A Delsarte–Yudin test of the axes through the half-cube in 8 dimensions as a ground state of (1 − r²)³ on ℝP⁷

N = 64 undirected axes in ℝ⁸ act as classical particles. Two at an angle θ have the distance r = sin θ. The energy E sums (1 − r²)³ over all 2016 pairs, and E₀ is its minimum. The candidate is the axes through the binary words of length 8 with an even number of ones, with each symbol replaced by ±1 and the whole vector normalized.

Bounds are rounded outwards (lower ones down, upper ones up). Unlike other decimals, differences from a bound (also as percentages) use its printed value.

Words that differ in w places have the inner product 1 − (1/4)w. The partners number C(8, w): 28 at w = 2, 70 at w = 4, 28 at w = 6, 1 at w = 8. Opposite points share an axis, so the counts at ± each inner product are added and halved.

With t = cos²θ, a pair has f(t) = t³. The zonal polynomials of ℝP⁷ are P₁ = (8t − 1)/7, P₂ = (40t² − 20t + 1)/21, P₃ = (896t³ − 840t² + 180t − 5)/231, … Decimals are calculated from unrounded values, and then rounded.
t | partners n | f | P₁ | P₂ | P₃
0 | 35 | 0 | −1/7 | 1/21 | −5/231
1/4 | 28 | 1/64 | 1/7 | −1/14 | 1/154
So E/N = ½ Σ n f = 7/32. The candidate's structure factors S_k = 1 + Σ n P_k are S₁ = 0, S₂ = 2/3, S₃ = 14/33, so it's a 1-design. Any configuration's S_k are sums of squares, and for h = Σ c_k P_k,
2E/N = 64c₀ − h(1) + Σ n (f − h) + Σ_(k≥1) c_k S_k.
A bound needs h ≤ f and c₁, c₂, … ≥ 0.

Interpolating f at its own 0, 1/4, 1/4 gives Newton coefficients 0, 1/16, 1/2, and h = 7/640 + (21/128) P₁ + (21/80) P₂. It proves E₀/N ≥ 0.1312, and misses the candidate by (c₂S₂)/2 ≈ 0.088.

In an ideal 2-design, the 63 partners would have Σt = 7, Σt² = 7/5. Radau quadrature puts them at 0 and the root of 5t − 1, with weights 28, 35. The divided differences of f at 0, 1/5, 1/5 are
order 0: 0, 1/125, 1/125
order 1: 1/25, 3/25
order 2: 2/5
Newton's products expand as
t = 1/8 + (7/8) P₁
t(t − 1/5) = 1/80 + (21/80) P₁ + (21/40) P₂
So h = 1/100 + (7/50) P₁ + (21/100) P₂. The slack f − h = t(t − 1/5)² is nonnegative on [0, 1). Hence E₀/N ≥ (64c₀ − h(1))/2 = (64 × 1/100 − 9/25)/2, and
0.1400 ≤ E₀/N ≤ 0.2188.

These bounds differ by 0.0788, which is 36% of the upper bound. Of the slack, 11.1% comes from t = 1/4 and 88.9% from S₂. The candidate is not a ground state: numerical descent reaches a verified E/N ≤ 0.1538, which is below the candidate's E/N by 0.0650, or 82% of the gap. So 0.1400 ≤ E₀/N ≤ 0.1538.

Lower degrees give 0.04 (degree 1, contacts at 0.111).